The order of the levels of a Green–Sellin–Zachor potential

In the continuum in three dimensions, H = −½∇² + V(r) in atomic units, with V(r) = −(1 + 5/(1 + 1.5(e^(2r) − 1)))/r. A level's label starts with its number of radial nodes plus ℓ + 1. In what order do the lowest levels come, and how short a proof does each step have?

Bounds are rounded outwards (lower ones down, upper ones up), and each staircase's heights away from the curve that it bounds, sometimes with an extra margin. Gaps between levels come from the printed numbers.

At a fixed energy ε, w = √r times the radial function obeys w″ = Qw in the variable ln r, with Q = (ℓ + ½)² + 2r²(V − ε). By Sturm's theorem its zeros count the sector's levels below ε, and raising Q can only remove zeros. So a staircase above Q can prove that one level is below ε, and a staircase below Q that the next is above. The table lists consecutive levels from a validated integration, with the running number of states, not counting spin. It then gives the gap to the next level, between the middles of their intervals and relative to the lower one's binding energy, a separating ε, and the fewest steps found for the two staircases, with at most 60 each and round radii.

level | E between | states | gap | ε | steps
1s | −7.990 and −7.989 | 1 | 96% | −1.5 | 5 + 4
2s | −0.3516 and −0.3515 | 2 | 57% | −0.21 | 9 + 3
2p | −0.1502 and −0.1501 | 5 | 33% | −0.13 | 13 + 13
3s | −0.1014 and −0.1013 | 6 | 38% | −0.075 | 13 + 11
3p | −0.06326 and −0.06325 | 9 | 12% | −0.058 | 28 + 17
3d | −0.05566 and −0.05565 | 14 | 14% | −0.053 | 20 + 38
4s | −0.04804 and −0.04803 | 15 | 28% | −0.041 | 28 + 14
4p | −0.03449 and −0.03448 | 18 | 9.2% | −0.0323 | 46 + 40
4d | −0.03131 and −0.03130 | 23 | – | – | –

Two of these pairs of staircases are written out below. On a step of height ±k², let a be k times its length in ln r. Then y = w′/w becomes k(y + k tanh a)/(k + y tanh a) for +k², and k(y − k tan a)/(k + y tan a) for −k². A finite first step starts w at y = k, and the last step adds a zero if it's entered with y < −k. A wall is an infinitely high step, which starts w at zero or ends the count. Each row gives the radius where a step ends, its height (proved in interval arithmetic), a, the new y and the zeros so far. The proof itself uses unrounded a and y.

For 2p < −0.13, Q = 2.25 − 2r + 0.26r² − 20r/(3e^(2r) − 1), and a staircase above Q must give at least one zero:
r | height | a | y | zeros
0.22 | 2.26 | – | 1.503 | 0
0.44 | 0.62 | 0.5458 | 0.9720 | 0
0.74 | 0.01 | 0.05199 | 0.6494 | 0
1.15 | −0.3 | 0.2415 | 0.3982 | 0
1.7 | −0.5 | 0.2764 | 0.1704 | 0
2.25 | −0.78 | 0.2476 | −0.05035 | 0
2.85 | −1.1 | 0.2479 | −0.3197 | 0
4.7 | −1.4 | 0.5919 | −1.363 | 0
5.8 | −0.6 | 0.1629 | −2.096 | 0
7 | 1 | 0.1881 | −3.130 | 0
8.9 | 5.05 | 0.5397 | −6.445 | 0
14.5 | 27.92 | 2.579 | 5.936 | 1
∞ | wall | – | – | 1

For 3s > −0.13, Q = 0.25 − 2r + 0.26r² − 20r/(3e^(2r) − 1), and a staircase below Q must give at most two zeros:
r | height | a | y | zeros
0.011 | 0.12 | – | 0.3464 | 0
0.0245 | −0.03 | 0.1387 | 0.2519 | 0
0.042 | −0.21 | 0.2470 | 0.1198 | 0
0.064 | −0.41 | 0.2697 | −0.05444 | 0
0.097 | −0.68 | 0.3429 | −0.3573 | 0
0.14 | −0.97 | 0.3614 | −0.8454 | 0
0.215 | −1.36 | 0.5003 | −2.457 | 0
0.96 | −2.42 | 2.328 | −0.3030 | 1
1.55 | −2.7 | 0.7872 | −2.395 | 1
6.2 | −3.61 | 2.634 | −0.7868 | 2
7.9 | −2.16 | 0.3561 | −1.665 | 2
10.5 | 0.67 | 0.2329 | −2.764 | 2
∞ | 7.91 | – | k ≈ 2.812 | 2

For 3s < −0.075, Q = 0.25 − 2r + 0.15r² − 20r/(3e^(2r) − 1), and a staircase above Q must give at least three zeros:
r | height | a | y | zeros
0.023 | 0.26 | – | 0.5099 | 0
0.05 | −0.01 | 0.07765 | 0.3595 | 0
0.091 | −0.28 | 0.3169 | 0.1521 | 0
0.145 | −0.63 | 0.3698 | −0.1448 | 0
0.21 | −1 | 0.3704 | −0.5649 | 0
0.81 | −1.34 | 1.563 | 2.422 | 1
1.65 | −2.41 | 1.105 | −0.1616 | 1
4.6 | −3.05 | 1.791 | 5.414 | 2
8.8 | −5.73 | 1.553 | −1.007 | 2
11 | −3.59 | 0.4228 | −2.445 | 2
13.5 | 0.59 | 0.1573 | −4.618 | 2
19 | 16.41 | 1.384 | 196.6 | 3
∞ | wall | – | – | 3

For 3p > −0.075, Q = 2.25 − 2r + 0.15r² − 20r/(3e^(2r) − 1), and a staircase below Q must give at most one zero:
r | height | a | y | zeros
0.23 | 0.57 | – | 0.7550 | 0
0.46 | −0.05 | 0.1550 | 0.4714 | 0
0.81 | −0.42 | 0.3667 | 0.1739 | 0
1.25 | −0.72 | 0.3681 | −0.1422 | 0
1.7 | −1.1 | 0.3225 | −0.5160 | 0
2.25 | −1.66 | 0.3611 | −1.181 | 0
3 | −2.45 | 0.4503 | −3.051 | 0
10 | −4.42 | 2.531 | −0.7844 | 1
12.5 | −2.76 | 0.3707 | −1.752 | 1
16 | 0.68 | 0.2036 | −2.766 | 1
∞ | 8.64 | – | k ≈ 2.939 | 1